Intermediate Hamiltonians for a spiked oscillator in two dimensions

In the continuum in two dimensions, H = −∇² + V(r) (ħ = 1, mass ½), with V(r) = r² + 100/r³. Bound the lowest level E with m = 0 and with |m| = 1, by splitting off a solvable harmonic Hamiltonian H₀ and projecting the rest on N functions. Errors, in brackets, are relative to the kinetic energy.

Bounds are rounded outwards (lower ones down, upper ones up). Errors come from the printed numbers.

Write H = H₀ + W with W > 0. By Cauchy–Schwarz, W ≥ Σ|i⟩(B⁻¹)ᵢⱼ⟨j| for any N functions, where Bᵢⱼ = ⟨i|1/W|j⟩. Bazley takes H₀'s lowest eigenstates, so the levels are bounded below by those of an N×N matrix, but capped at the first level of H₀ that is left out. Ritz's upper bound uses ⟨i|W|j⟩ in place of B⁻¹. Integrals and eigenvalues are enclosed in interval arithmetic, and errors are measured from the middle of a validated node count's interval. The tables give that matrix's lowest eigenvalue, the cap, and the resulting bounds.

For m = 0, 14.607145 < E < 14.607146, with a kinetic energy near 1.12, and the next level is between 19.00429 and 19.00430, with a kinetic energy near 3.29. The base potential r² leaves W = 100/r³. H₀'s levels begin 2, 6 and 10, and its first two reduced radial functions are √r e^(−r²/2) and (1 − r²)√r e^(−r²/2). In the first, ⟨1/W⟩ = 3√π/400 ≈ 0.0132934, whose inverse 75.2253 replaces a ⟨W⟩ that diverges. For N = 2, with normalized functions, B ≈ [[0.0132934, −0.0199401], [−0.0199401, 0.0631437]] and B⁻¹ ≈ [[142.928, 45.1351], [45.1351, 30.0901]].
N | matrix's lowest | cap | lower | Ritz | lower, next level
1 | 77.23 | 6 | 6.00 (768%) | infinite | 6.0 (395%)
2 | 19.808 | 10 | 10.00 (411%) | not tried | 10.00 (274%)
3 | 14.727 | 14 | 14.00 (54%) | not tried | 14.00 (152%)
4 | 14.5875 | 18 | 14.587 (1.8%) | not tried | 18.00 (31%)
6 | 14.606489 | 26 | 14.60648 (0.059%) | not tried | 18.992 (0.37%)
The cap sets the lower bound on E at N = 1, 2 and 3.

Lowering the base to r² − 6 makes W more nearly constant, but lowers the caps. In its lowest state, ⟨1/W⟩ ≈ 0.0108005, whose inverse 92.5883 replaces a ⟨W⟩ that diverges. For N = 2, with normalized functions, B ≈ [[0.0108005, −0.0134965], [−0.0134965, 0.0384632]] and B⁻¹ ≈ [[164.890, 57.8588], [57.8588, 46.3012]].
N | matrix's lowest | cap | lower | Ritz | lower, next level
1 | 88.59 | 0 | 0.0 (1300%) | infinite | 0.0 (578%)
2 | 22.169 | 4 | 4.0 (947%) | not tried | 4.0 (456%)
3 | 15.350 | 8 | 8.00 (590%) | not tried | 8.0 (334%)
4 | 14.61297 | 12 | 12.00 (233%) | not tried | 12.00 (213%)
6 | 14.606989 | 20 | 14.60698 (0.015%) | not tried | 19.0032 (0.033%)
The cap sets the lower bound on E at N = 1, 2, 3 and 4.
The lowered base gives the better lower bound on E at N = 6.

For |m| = 1, 14.7374856 < E < 14.7374857, with a kinetic energy near 1.25, and the next level is between 19.128740 and 19.128741, with a kinetic energy near 3.41. With the base r², H₀'s levels begin 4, 8 and 12, and its first two reduced radial functions are r^(3/2) e^(−r²/2) and (1 − r²/2)r^(3/2) e^(−r²/2). In the first, ⟨1/W⟩ = 3√π/160 ≈ 0.0332335, whose inverse 30.0901 replaces ⟨W⟩ = 100√π ≈ 177.245. For N = 2, with normalized functions, B ≈ [[0.03323351, −0.03524946], [−0.03524946, 0.09554634]] and B⁻¹ ≈ [[49.4338, 18.2374], [18.2374, 17.1943]].
N | matrix's lowest | cap | lower | Ritz | lower, next level
1 | 34.09 | 8 | 8.00 (539%) | 182 (13400%) | 8.0 (326%)
2 | 16.250 | 12 | 12.00 (219%) | 25.3 (845%) | 12.00 (209%)
3 | 14.64898 | 16 | 14.648 (7.2%) | 15.62 (71%) | 16.00 (92%)
4 | 14.736515 | 20 | 14.73651 (0.078%) | 14.7386 (0.089%) | 18.94 (5.5%)
6 | 14.737378 | 28 | 14.73737 (0.0093%) | 14.73798 (0.040%) | 19.12785 (0.026%)
The cap sets the lower bound on E at N = 1 and 2.

Lowering the base to r² − 6 makes W more nearly constant, but lowers the caps. In its lowest state, ⟨1/W⟩ ≈ 0.024296996, whose inverse 41.1574 replaces ⟨W⟩ = 6 + 100√π ≈ 183.245. For N = 2, with normalized functions, B ≈ [[0.02429700, −0.01956045], [−0.01956045, 0.04984456]] and B⁻¹ ≈ [[60.1652, 23.6106], [23.6106, 29.3278]].
N | matrix's lowest | cap | lower | Ritz | lower, next level
1 | 39.16 | 2 | 2.0 (1020%) | 182 (13400%) | 2.0 (502%)
2 | 17.589 | 6 | 6.00 (699%) | 25.3 (845%) | 6.0 (385%)
3 | 14.888 | 10 | 10.00 (379%) | 15.62 (71%) | 10.00 (268%)
4 | 14.7374682 | 14 | 14.00 (59%) | 14.7386 (0.089%) | 14.00 (150%)
6 | 14.7374402 | 22 | 14.737440 (0.0037%) | 14.73798 (0.040%) | 19.12843 (0.0091%)
The cap sets the lower bound on E at N = 1, 2, 3 and 4.
The lowered base gives the better lower bound on E at N = 6.